A Landau-level droplet of six spin-polarized fermions at L = 29 with dipolar repulsion: bounds from smaller clusters

Six spin-polarized fermions in the plane are restricted to one Landau level, with orbitals of angular momentum 0, 1, 2, … and total angular momentum L = 29, which leaves 90 states. A pair of relative angular momentum m (odd) has the energy V_m = 2(2m − 3)!!/(2m)!!, which is 1/r³ in the lowest level, scaled. Bound the least interaction energy E.

Bounds are rounded outwards (lower ones down, upper ones up), the certificate's constant down, and the first term of each S(x) up. Gaps come from the printed numbers.

The energy is Σ V_m n_m, where n_m ≥ 0 is the mean number of pairs with that m, so conditions on the n_m bound it from below. The m of the 15 pairs sum to 6/2 times the part of L that isn't in the centre of mass, so Σ m n_m ≤ 6·29/2 = 87, a mean m ≤ 29/5. The optimum, on the convex hull of V_m, is n₅ = 9 and n₇ = 6, with V₅ = 7/128 and V₇ = 33/1024, so E ≥ 9·(7/128) + 6·(33/1024) → 0.68.

The guiding-centre structure factor at wave number √x is a mean square. Averaged over directions, that says S(x) = 3 exp(x/2) + Σ n_m L_m(x) ≥ 0, with Laguerre's L_m. With the first term rounded up, that optimum has S(0.6) ≈ 4.05 + 9·(−0.534) + 6·(−0.504) ≈ −3.8. Imposing it at 19 points up to x = 5 gives 1.22, at n₃ ≈ 8.40, n₅ ≈ 1.89, n₁₁ ≈ 4.45 and n₁₃ ≈ 0.261 (rounded afterwards). The rounded certificate is V_m ≥ 0.2244 − 0.0174 m + 0.14 L_m(0.6) + 0.0141 L_m(0.7) for m = 1, 3, …, 29, so E ≥ 15·0.2244 − 0.0174·87 − 0.14·4.05 − 0.0141·4.26 ≥ 1.22.

Clusters give another bound. Let e_k(M) be the least energy of k particles with angular momentum M. Any k of the six have the same energy per pair as the whole, and a mean internal M ≤ 29(k − 1)/5, so the lower convex hull of e_k over all M ≤ 29 bounds that energy. Only M near the mean are listed, but the hull also takes in the others, bounded by diagonalization or by the hull for k − 1.
k = 3, mean M ≤ 58/5: for M = 7 to 16, e₃ ≥ 0.8276, 0.8276, 0.252, 0.252, 0.2473, 0.1508, 0.1508, 0.1508, 0.1009, 0.1009. The hull rests on M = 9 and 12, so E ≥ (15/3)·[(2/15)·0.252 + (13/15)·0.1508] ≥ 0.82.
k = 4, mean M ≤ 87/5: for M = 13 to 22, e₄ ≥ 1.6846, 0.914, 0.914, 0.914, 0.914, 0.4062, 0.4062, 0.3938, 0.3708, 0.2854. The hull rests on M = 14 and 18, so E ≥ (15/6)·[(3/20)·0.914 + (17/20)·0.4062] ≥ 1.20.
k = 5, mean M ≤ 116/5: for M = 19 to 28, e₅ ≥ 2.5174, 1.9835, 1.9835, 1.6426, 1.6426, 1.641, 1.074, 1.074, 1.0551, 1.0537. The hull rests on M = 20 and 25, so E ≥ (15/10)·[(9/25)·1.9835 + (16/25)·1.074] ≥ 2.10.

From above, the best single configuration, in the orbitals 0, 3, 5, 6, 7, 8, has n₁, n₃, …, n₁₅ ≈ 3.26, 3.86, 2.20, 1.41, 1.63, 1.22, 1.02, 0.39 and, from all its unrounded n_m, E ≤ 3.99. Diagonalization gives 2.19, 4.74, 2.29, 1.60, 1.44, 1.18, 0.94, 0.46 and E ≤ 3.03.
bound | largest matrix | E ≥ | gap/3.03 | time
pairs | 1 | 0.68 | 78% | –
pairs and S(x) | 1 | 1.22 | 60% | 7 ms
k = 3 | 21 | 0.82 | 73% | 10 ms
k = 4 | 84 | 1.20 | 60% | 20 ms
k = 5 | 164 | 2.10 | 31% | 40 ms

For L = 26 to 31, the best of these methods, rerun at each L, put E in [2.75, 3.62], [2.53, 3.34], [2.32, 3.34], [2.10, 3.03], [1.88, 2.45], [1.66, 2.45].